Dicke model of 5 qubits

N = 5 qubits with Pauli matrices X, Y, Z couple to an untruncated mode through q = a + a† and y = ΣXᵢ/√N. In units of a's quantum,
H = a†a + 0.25ΣZᵢ + 0.4qy.
Enclose the ground energy E over all spin sectors, and ⟨q²⟩.

Bounds are rounded outwards (lower ones down, upper ones up), and product states' energies are rounded up. Gaps come from the printed numbers.

With |A|² = A†A, a†a = |a − a†|²/4 + q²/4 − 1/2, so the commuting coordinates x = (q, y) have the potential xᵀKx/4, with K = [1, 0.8; 0.8, 0]. The qubits' splitting is Δ = 0.5. If their total spin were an oscillator (Holstein–Primakoff), the squared frequencies would be the eigenvalues of diag(1, 0.5)(K + diag(0, 0.5)), so z² − 1.25z − 0.07 = 0 and z ≈ −0.0537, 1.30. A negative root means that ⟨X⟩ = 0 is unstable at large N, so there is no estimate. A product state with ⟨X⟩ = 0.624, and each mode in its best Gaussian state, gives E ≤ −1.288. Ritz's method on 486 permutation-symmetric states about ⟨X⟩ = 0 gives E ≤ −1.417, a gain of C ≈ 0.129.

From below, subtract |A|²/4 for one operator A on each mode and each qubit, as if the ground state were a Gaussian in x.
For a: A = (a − a†) + 0.929q + 0.661y. Its commutator leaves (0.929 − 1)/2 = −0.0355.
For a qubit: A = −icY + 0.831(X − y/√5) + (0.368q + 0.503y)/√5. Its own X has the weight 0.831 + (0.503 − 0.831)/5 = 0.7654, so c = 0.5/0.7654 ≈ 0.65325 makes the commutator supply 0.25Z. In the sum over the group, Σ(X − y/√N)² = N − y² and its cross terms cancel, so the group costs 5(c² + 0.831²)/4 ≤ 1.397.
Let W's rows be the linear forms in x that end each A. What is left of K is
K + diag(0, 0.831²) − WᵀW = [0.001535, 0.000827; 0.000827, 0.000631].
That is positive semidefinite, with the nonzero pivots 0.0015, 1.9e-4, so E ≥ −0.0355 − 1.397 = −1.4325.

With more digits, and with parts of W left out:
restriction | lower bound | gap/C | time
no x in the mode's A (adiabatic) | −1.789 | 2.9 | 10 ms
W diagonal | −1.848 | 3.3 | 10 ms
no q in the qubits' A | −1.478 | 0.47 | 10 ms
no y in the mode's A | −1.663 | 1.9 | 10 ms
no restriction | −1.432 | 0.12 | 10 ms

Re-optimized squares give H + 0.05q² ≥ −1.339 and H − 0.05q² ≥ −1.578. Subtracting E ≤ −1.417 and dividing shows 1.56 ≤ ⟨q²⟩ ≤ 3.22 in the ground state, where a's vacuum has 1.

With one thing changed, and C taken afresh in each row:
change | product state's ⟨X⟩ | its energy | oscillator estimate | E | gap/C
mode–qubit couplings × 0.25 | 0 | −1.2500000 | −1.2568368 | [−1.2568087, −1.2568038] | 7.2e-4
× 0.5 | 0 | −1.25000 | −1.27982 | [−1.27920, −1.27907] | 0.0045
× 0.75 | 0 | −1.2500 | −1.3331 | [−1.3259, −1.3244] | 0.020
× 1.5 | 0.938 | −2.017 | unstable | [−2.114, −2.044] | 2.6
× 2 | 0.981 | −3.3220 | unstable | [−3.3823, −3.3301] | 6.4
each N × 4 | 0.624 | −5.153 | unstable | [−5.310, −5.261] | 0.45
each N × 20 | 0.624 | −25.765 | unstable | [−25.924, −25.844] | 1.0